Density-matrix conditions for an 11-site piece of the triangular lattice in the Hubbard model

The sites, with one orbital each, lie on a triangular grid:

 1   2   3   4
   5   6   7
 8   9  10  11

The 20 nearest-neighbour bonds are 1–2–3–4, 5–6–7, 8–9–10–11, 1–5, 2–5, 2–6, 3–6, 3–7, 4–7, 5–8, 5–9, 6–9, 6–10, 7–10 and 7–11. The Hamiltonian is H = −t Σ hᵢⱼ + U Σ nᵢ↑nᵢ↓, where hᵢⱼ = Σσ (c†ᵢσ cⱼσ + h.c.) hops along a bond. Here t = −1 and U = 12, so energies are in units of |t|.

We bound E₀, the lowest energy of this finite lattice model with 11 electrons and any spin, by minimizing ⟨H⟩ under conditions that every two-electron density matrix obeys. The dual solutions are verified in interval arithmetic.

Bounds are rounded outwards (lower ones down, upper ones up, after a tiny safety margin that can shift even round values). Gaps, gains and their percentages come from the printed numbers.

The one-electron levels are −2.173, −2, −1.618, −1.303, −1.139, −0.618, 0.196, 0.618, 1.618, 2.303 and 4.116, so 11 free electrons leave an open shell, with one in the orbital at −0.618. The best determinant found gives E₀ ≤ −2.319 and a Lanczos vector of spin 1/2 over 213,444 determinants gives E₀ ≤ −3.108, a correlation energy of 0.789.

Averaged over spin rotations and the four permutations of the sites that preserve H, the one- and two-electron density matrices have 1033 distinct entries, which fix ⟨H⟩ and are tied by ⟨Σnᵢ⟩ = 11 and ⟨c†c(Σnᵢ − 11)⟩ = 0. Condition D asks for ⟨A†A⟩ ≥ 0 for every combination A of products cc, which gives blocks of 66 singlet and 55 triplet pairs. Alone, it lets all 55 electron pairs take the ground state of two electrons with the one-body terms divided by 10. That energy is at least −0.3789 for a singlet and −0.4173 for a triplet, so E₀ ≥ 55×(−0.4173) = −22.9515. This puts 5.50 electrons in one orbital.

Q does the same for c†c†, and G for c†c less a constant, with 121 charge and 121 spin operators. T1 and T2 ask for ⟨A†A + AA†⟩ ≥ 0 with A made of ccc or of c†cc, in which three-electron terms cancel. Here their terms lie on at most two sites or on one of the 43 connected triples. Symmetry splits the blocks further.

conditions | largest block | seconds | E₀ ≥ | gap/correlation energy
DQ | 22 | 1.3 | −8.545 | 689%
DG | 33 | 3.1 | −4.823 | 217%
DQG | 33 | 3.6 | −4.684 | 200%
DQG + T1 | 51 | 4.5 | −3.916 | 102%
DQG + T2 terms within a bond | 37 | 3.0 | −4.415 | 166%
DQG + T2 terms on any two sites | 91 | 4.8 | −3.786 | 86%
DQG + T1 + T2 | 157 | 15 | −3.569 | 58%
DQG at Sᶻ = ½, without the spin average | 65 | 39 | −4.608 | 190%

The optima found violate the missing conditions by these lowest eigenvalues, for A with a unit vector of coefficients over distinct products of spin orbitals.

optimum | Q (singlet, triplet) | G (charge, spin) | T1 (spin ½, 3/2) | T2 (spin ½, 3/2)
D | −4.5, −1.8 | −25, −6.4 | −3.8, −1.6 | −21, −5.2
DQ | imposed | −1.1, −1.3 | −0.22, −0.14 | −1.3, −1.3
DG | −0.12, −0.012 | imposed | −0.15, −0.043 | −0.22, −0.14
DQG | imposed | imposed | −0.14, −0.047 | −0.19, −0.11
DQG + T1 | imposed | imposed | imposed | −0.086, −0.096

A most violated T2 operator at the DQG optimum has 3%, 62% and 35% of its weight on one, two and three sites. Of the 1.115 that T1 and T2 gain together, T1 alone brings 69% and T2 within bonds 24%. Taking one block out of DQG lowers its unrounded bound by 0.408 for G's spin block, 0.139 for Q's singlets, 0.136 for G's charge block and 0.126 for D's singlets, and by under 0.001 for D's triplets or Q's triplets. Some of the uncertified optimal moments compare with the symmetry-averaged trial state's as follows.

moment | DQ | DQG | all five | trial state
⟨n₁⟩ | 0.998 | 0.998 | 1.001 | 1.002
⟨n₂⟩ | 1.001 | 1.000 | 0.999 | 0.998
⟨n₅⟩ | 1.003 | 1.002 | 0.999 | 0.998
⟨n₆⟩ | 1.000 | 1.005 | 1.005 | 1.004
⟨n₁↑n₁↓⟩ | 0.020 | 0.018 | 0.019 | 0.017
⟨n₂↑n₂↓⟩ | 0.027 | 0.031 | 0.029 | 0.022
⟨n₅↑n₅↓⟩ | 0.030 | 0.035 | 0.033 | 0.026
⟨n₆↑n₆↓⟩ | 0.030 | 0.042 | 0.040 | 0.034
⟨h₁₂⟩ | −0.743 | −0.457 | −0.419 | −0.376
⟨h₁₅⟩ | −0.787 | −0.459 | −0.419 | −0.379
⟨h₂₃⟩ | −0.565 | −0.475 | −0.442 | −0.366
⟨h₂₅⟩ | −0.457 | −0.357 | −0.239 | −0.165
⟨h₂₆⟩ | −0.599 | −0.407 | −0.328 | −0.254
⟨S₁·S₂⟩ | −0.895 | −0.308 | −0.336 | −0.332
⟨S₁·S₅⟩ | −0.979 | −0.312 | −0.329 | −0.333
⟨S₂·S₃⟩ | −0.470 | −0.244 | −0.313 | −0.312
⟨S₂·S₅⟩ | −0.317 | −0.072 | −0.031 | −0.0003
natural occupation 5 | 1.461 | 1.200 | 1.124 | 1.107
natural occupation 6 | 1.378 | 1.108 | 1.123 | 1.069
natural occupation 7 | 0.352 | 0.761 | 0.871 | 0.940

As U varies, the first three rungs give these lower bounds.

U | best determinant | trial spin | E₀ ≤ | DQ | DG | DQG | last gap/correlation energy
−4 | −29.260 | 1/2 | −30.581 | −220.001 | −32.002 | −31.942 | 103%
1 | −14.306 | 1/2 | −14.439 | −15.019 | −14.550 | −14.535 | 72%
2 | −11.574 | 1/2 | −12.108 | −13.683 | −12.519 | −12.467 | 67%
4 | −6.726 | 1/2 | −8.400 | −11.947 | −9.652 | −9.530 | 68%
8 | −3.440 | 1/2 | −4.540 | −9.870 | −6.489 | −6.334 | 163%
16 | −1.745 | 1/2 | −2.367 | −7.585 | −3.813 | −3.696 | 214%